Sturmian bounds for H₈⁷⁺ as a 4-pointed star

Nuclei 1–4 (charge 1) are at height z = 0, 1.05 from the z axis, at azimuths 0°, 90°, 180° and 270°; nuclei 5–8 (charge 1) are at height z = 0, 1.95 from the z axis, at azimuths 45°, 135°, 225° and 315°. They are held fixed. An electron in ℝ³, at distances r₁, …, r₈ from them, has H = −½Δ − 1/r₁ − … − 1/r₈ in atomic units. We enclose its ground energy E.

Bounds are rounded outwards (lower ones down, upper ones up), and the ratios Mv/v up for E's lower bound and down for its upper one. Gaps and percentages of −E come from the printed bounds.

The point group D₄h makes the sites within {1–4} and {5–8} equivalent. The table gives the distances Rᵢⱼ, the potential of the other charges Zⱼ, and ⟨H⟩ (rounded up) in each nucleus's own 1s orbital. Distances, overlaps and matrices are shown rounded, but used unrounded.
site | to 1 | to 2 | to 3 | to 4 | to 5 | to 6 | to 7 | to 8 | Σ Zⱼ/Rᵢⱼ | 1s energy
1 | 0 | 1.48 | 2.1 | 1.48 | 1.42 | 2.79 | 2.79 | 1.42 | 3.95 | −4.04
5 | 1.42 | 1.42 | 2.79 | 2.79 | 0 | 2.76 | 3.9 | 2.76 | 3.11 | −3.38
Site 1 gives E ≤ −4.04, and merging all 8 units of charge gives E ≥ −32.

In the inner product of −½Δ + k²/2, k/rᵢ = Σₙ Pᵢₙ/n, where Pᵢₙ projects on the n² Sturmians of shell n about site i (hydrogen orbitals, all with exponent k). So H ≥ −k²/2 exactly when K = Σ ZᵢPᵢₙ/n is at most k (Birman–Schwinger). Past shell N, replacing 1/n by 1/(N+1) raises K and gives a lower bound on E, while replacing it by 0 gives an upper bound. As Σₙ Pᵢₙ = 1, either leaves a finite matrix.

For N = 1, K ≤ 4 + ½Σ ZᵢPᵢ₁, and that sum's nonzero eigenvalues are those of Mᵢⱼ = S(Rᵢⱼ)Zⱼ, with the overlap S(R) = (1+kR)e^(−kR). For a positive v, the top one lies between the least and greatest (Mv)ᵢ/vᵢ (Collatz–Wielandt). At k = 4.6, S(1.42) = 0.011, S(1.48) = 0.0085, S(2.1) = 0.00068 and the rest are under 0.0005. Here are M, with its columns summed over equivalent sites, and a v:
M | 1–4 | 5–8 | v | Mv/v
1 | 1.018 | 0.022 | 1 | 1.040
5 | 0.022 | 1.000 | 1 | 1.023
So K ≤ 4 + 1.040/2 ≤ 4.6, and E ≥ −10.58.
For the upper bound, K ≥ Σ ZᵢPᵢ₁. At k = 1.9, S(1.42) = 0.250, S(1.48) = 0.227, S(2.1) = 0.092, S(2.76) = 0.033, S(2.79) = 0.031 and S(3.9) = 0.0051. Here are M, with its columns summed over equivalent sites, and a v:
M | 1–4 | 5–8 | v | Mv/v
1 | 1.547 | 0.562 | 3 | 1.922
5 | 0.562 | 1.071 | 2 | 1.914
So K reaches 1.914 ≥ 1.9, and E ≤ −1.805.

For N = 2, K ≤ 8/3 + Σ Zᵢ(2Pᵢ₁/3 + Pᵢ₂/6). The ground state is positive, hence symmetric, which leaves 6 functions: the 1s, the 2s and the 2p that points away from the centroid, each summed over equivalent sites and divided by the root of their number. With w = kR, overlaps along a bond are e^(−w) times −2w²/3 (1s, 2s), 1+w−2w²/3+w³/3 (2s, 2s), 2w(1+w)/3 (1s, facing 2p), w(1+w−w²)/3 (2s, facing 2p), 1+w−w³/3 (parallel 2pσ) and 1+w+w²/3 (2pπ). At k = 3.5, let G be the Gram matrix, and d be 3.5 − 8/3 divided by 2Zᵢ/3 or Zᵢ/6. Then G ≤ diag(d) proves K ≤ k.
G | 1s on 1–4 | 2s on 1–4 | 2p on 1–4 | 1s on 5–8 | 2s on 5–8 | 2p on 5–8 | d
1s on 1–4 | 1.074 | −0.222 | −0.194 | 0.085 | −0.237 | −0.243 | 1.25
2s on 1–4 | −0.222 | 1.454 | 0.354 | −0.237 | 0.453 | 0.398 | 5
2p on 1–4 | −0.194 | 0.354 | 1.388 | 0.057 | −0.073 | 0.034 | 5
1s on 5–8 | 0.085 | −0.237 | 0.057 | 1.001 | −0.008 | −0.006 | 1.25
2s on 5–8 | −0.237 | 0.453 | −0.073 | −0.008 | 1.033 | 0.025 | 5
2p on 5–8 | −0.243 | 0.398 | 0.034 | −0.006 | 0.025 | 1.022 | 5
diag(d) − G has the positive pivots 0.176, 3.26, 3.29, 0.169, 3.18 and 2.96, so E ≥ −6.125.

More shells, with k tuned, give these bounds in interval arithmetic. Only functions invariant under D₄h are needed, as the ground state is positive.
N | functions | tail 8/(N+1) | lower | upper | gap/(−E) | time
1 | 2 | 4 | −10.3 | −1.8 | 179% | 20 ms
2 | 6 | 8/3 | −6.04 | −2.85 | 67% | 30 ms
3 | 14 | 2 | −5.06 | −3.74 | 28% | 30 ms
4 | 26 | 8/5 | −4.84 | −4.33 | 11% | 30 ms
6 | 68 | 8/7 | −4.766 | −4.701 | 1.4% | 50 ms
8 | 140 | 8/9 | −4.756 | −4.735 | 0.44% | 80 ms
12 | 406 | 8/13 | −4.7509 | −4.7450 | 0.12% | 0.2 s
16 | 888 | 8/17 | −4.7498 | −4.7471 | 0.057% | 1.5 s
20 | 1650 | 8/21 | −4.7494 | −4.7480 | 0.029% | 4.0 s
From N = 12 to 20 the gap falls like N^−2.8. The upper bound passes site 1's −4.04 by N = 4. An uncertified Ritz calculation in 380 Gaussians gives −4.7488.

A cut only misprices the weight beyond it. Here, uncertified, are the N = 20 trial state's weights ⟨Pᵢₙ⟩ in percent, the Gaussians' ⟨1/rᵢ⟩ = −∂E/∂Zᵢ, and the same derivative of the N = 2 lower bound.
site | n=1 | 2 | 3 | 4 | 5 | 6 | n>6 | ⟨1/rᵢ⟩ | at N=2
1 | 18.1 | 29.1 | 29.2 | 16.5 | 4.7 | 1.1 | 1.3 | 0.877 | 1.40
5 | 2.7 | 10.5 | 24.3 | 29.2 | 19.3 | 8.5 | 5.5 | 0.536 | 1.12
So ⟨−½Δ⟩ ≈ −4.749 + 4×0.877 + 4×0.536 ≈ 0.90. Cutting only some sites from 16 shells to 2 drops the lower bound from −4.750 to −5.440 for {5–8} (15% of −E) and −4.989 for {1–4} (5.0%).

Changing the charge of {1–4}, at N = 16:
charge | E
0.25 | [−2.3563, −2.3545]
0.5 | [−3.0931, −3.0916]
0.75 | [−3.8953, −3.8935]
1 | [−4.7498, −4.7471]
1.25 | [−5.6467, −5.6424]
1.5 | [−6.5798, −6.5730]
E is concave in it, with slope −4⟨1/r₁⟩. So the chords from 1 to 0.75 and 1.25 prove 0.85 ≤ ⟨1/r₁⟩ ≤ 0.900.